Weighted clusters for the spin-1/2 Heisenberg model in a field on a partly bond-decorated square-octagon lattice, J = (1, 1), h = 0.8

Spins 1/2 sit on the infinite square-octagon lattice with an extra site on each bond of one kind. Its 2D cell has eight sites (A1 to A4, B1 to B4), and A4(0,−1) is A4 shifted by (0,−1) cells. Each cell's ten bonds form two symmetry classes:
class 1, J₁ = 1: A1–B1, A1–B2, A2–B2, A2–B3, A3–B1, A3–B4, A4–B3, A4–B4 (making octagons)
class 2, J₂ = 1: A1–A4(0,−1), A2–A3(1,0) (original bonds, making dimers)
H = Σ J Sᵢ·Sⱼ − h Σ Sᶻᵢ counts each bond once, with h = 0.8 and ħ = 1. Bound the ground-state energy per site, e.

Bounds are rounded outwards (lower ones down, upper ones up), and the levels in the term-by-term sum down. Gaps and percentages come from the printed numbers.

Let c₁, c₂ be the means of ⟨S·S⟩ over each class and m(A), m(B) those of ⟨Sᶻ⟩ over each letter's sites. Then e = c₁ + 0.25 c₂ − 0.4 m(A) − 0.4 m(B). Let each bond take the field (4/15)|J| from an A site and 0.4 |J| from a B site. One bond splits by its total Sᶻ, with levels −0.25 ± √(0.5² + (1/15)²), −1/12, 7/12 in class 1; −0.75, 0.25, −1/60, 31/60 in class 2. Term by term, e ≥ −0.7545 − (1/4) × 0.75 = −0.9420.

Any state bounds e from above. These repeat a unit along the given cell vectors, perhaps with commuting or disjoint gates on top, so that interval arithmetic can evaluate them on the infinite lattice.
optimized unit | repeated by | e ≤
16 unentangled spins | (1,1) (1,−1) | −0.3855
16 spins with 20 commuting gates exp(−iθSᶻSᶻ), one a bond, in local axes | (1,1) (1,−1) | −0.5014
one 16-site cluster | (1,1) (1,−1) | −0.5071
one 16-site cluster joined by three 4-site gates | (1,1) (1,−1) | −0.5238

For Anderson's cluster bound, spread one cell's total couplings, 8 for c₁, 2 for c₂, −3.2 for m(A) and −3.2 for m(B), over the matching terms in a cluster, to make an operator W. Averaged over its symmetry copies, ⟨W⟩ = 8e in the ground state, so e ≥ λ/8 for its lowest eigenvalue λ. The weights can be tuned, and other terms added with weights that cancel over equivalent places, since neither changes that average. These are six of 48 clusters tried with tuned weights, each the best trade-off of bound and simplicity in its size range, except V, picked as a weaker contrast:
I, a class-1 bond with its three neighbours: A1, B1, B2, A3, A4(0,−1)
II, B1 with its two neighbours and four further sites: B1, A1, A3, B2, B4, A2(−1,0), A4(0,−1)
III, a class-2 bond with its four neighbours and three further sites: A1, A4(0,−1), B1, B2, B3(0,−1), B4(0,−1), A2(0,−1), A2, A3(0,−1)
IV, a class-1 octagon with its four neighbours: A1, B1, A3, B4, A4, B3, A2, B2, A1(0,1), A2(−1,0), A3(1,0), A4(0,−1)
V, a dodecagon: A1, B1, A3, A2(−1,0), B2(−1,0), A1(−1,0), A4(−1,−1), B3(−1,−1), A2(−1,−1), A3(0,−1), B4(0,−1), A4(0,−1)
VI, a class-2 bond with its four neighbours and eight further sites: A1, A4(0,−1), B1, B2, B3(0,−1), B4(0,−1), A2, A3, A2(0,−1), A3(0,−1), B3, B4, B1(0,−1), B2(0,−1)

The table has certified lower bounds on e, with the number of free weights in brackets. The gap is from a row's best bound to the best trial state's energy, relative to that energy's magnitude, 0.5238.
cluster | sites | bonds by class | equal weights | tuned weights | added pair terms | added three-site terms | gap | seconds
I | 5 | 3+1 | −0.6791 | −0.5819 (5) | −0.5776 (11) | −0.5773 (18) | 10% | 0.2
II | 7 | 4+2 | −0.7091 | −0.5643 (3) | −0.5571 (7) | −0.5566 (13) | 6.3% | 0.4
III | 9 | 7+1 | −0.6185 | −0.5547 (13) | −0.5514 (57) | not run | 5.3% | 0.7
IV | 12 | 8+4 | −0.6670 | −0.5480 (1) | none free | none free | 4.6% | 2
V | 12 | 8+4 | −0.6027 | none free | none free | none free | 15% | 0.4
VI | 14 | 12+1 | −0.6287 | −0.5466 (4) | −0.5420 (16) | not run | 3.5% | 10
On VI, tuned weights close 78% of the gap from −0.6287 and added pair terms 4.4%. The 9 sites of III beat the 12 of V by 0.0513.

Number the sites of IV from 1 to 12. Each row's terms share its weight evenly.
for | terms | equal weight | mean in a ground state of that W | tuned weight
c₁ | 1–2, 1–8, 2–3, 3–4, 4–5, 5–6, 6–7, 7–8 | 8 | −0.398 | 8
c₂ | 1–12, 3–10, 5–9, 7–11 | 2 | −0.374 | 2
m(A) | 1, 3, 5, 7 | −1.6 | −0.331 | −3.14
m(A) | 9, 10, 11, 12 | −1.6 | 0.455 | −0.06
m(B) | 2, 4, 6, 8 | −3.2 | 0.376 | −3.2
Equal weights let m(A) be −0.331 on site 1 but 0.455 on the equivalent site 9. Tuning gives these two terms the weights −0.79 and −0.015, and both means become 0.023 in a mixture of the tuned W's lowest states. For total Sᶻ = −1, 0, 1, 2, 3, W's lowest levels are −4.2327, −4.3366, −4.3839, −4.3834, −4.0279, and no other sector goes below the least of them. With these rounded weights, interval Cholesky factorization proves W ≥ −4.3839, so e ≥ −0.5480.

The best lower bound is the table's entry for VI with added pair terms, whose certificate isn't printed. So −0.5420 ≤ e ≤ −0.5238, which is 0.1383 to 0.1565 below the unentangled state's −0.3855. Diagonalizing 16 sites with periods (1,1) (1,−1) gives an uncertified −0.5352.
uncertified mean | optimum of cluster VI | best trial state | difference × coefficient in e
c₁ | −0.3702 | −0.3525 | 0.0177
c₂ | −0.3374 | −0.3215 | 0.0040
m(A) | 0.0209 | 0.0281 | −0.0029
m(B) | 0.1976 | 0.1994 | −0.0007
The last column adds up to 0.0181, which differs from cluster VI's gap of 0.0182 owing to rounding.

Retuning cluster IV, without added terms, at other values of h gives these bounds, beside its uncertified means:
h | e ≥ | c₁ | c₂ | m(A) | m(B)
0.2 | −0.5022 | −0.41 | −0.32 | −0.003 | 0.06
0.4 | −0.5113 | −0.40 | −0.35 | 0.002 | 0.12
0.6 | −0.5267 | −0.38 | −0.37 | 0.02 | 0.17
1 | −0.5738 | −0.32 | −0.42 | 0.05 | 0.24
1.2 | −0.6068 | −0.26 | −0.47 | 0.08 | 0.29
1.6 | −0.6893 | −0.21 | −0.54 | 0.07 | 0.35
Used as a trial state at another h, the original ground state has energy e + (−0.5 m(A) − 0.5 m(B))(h − 0.8), which can't be below that row's bound. Since e ≤ −0.5238, h = 1.6 gives 0.5 m(A) + 0.5 m(B) ≤ (−0.6893 + 0.5238)/(−0.8) ≤ 0.207 and h = 0.2 gives 0.5 m(A) + 0.5 m(B) ≥ (−0.5022 + 0.5238)/0.6 ≥ 0.036.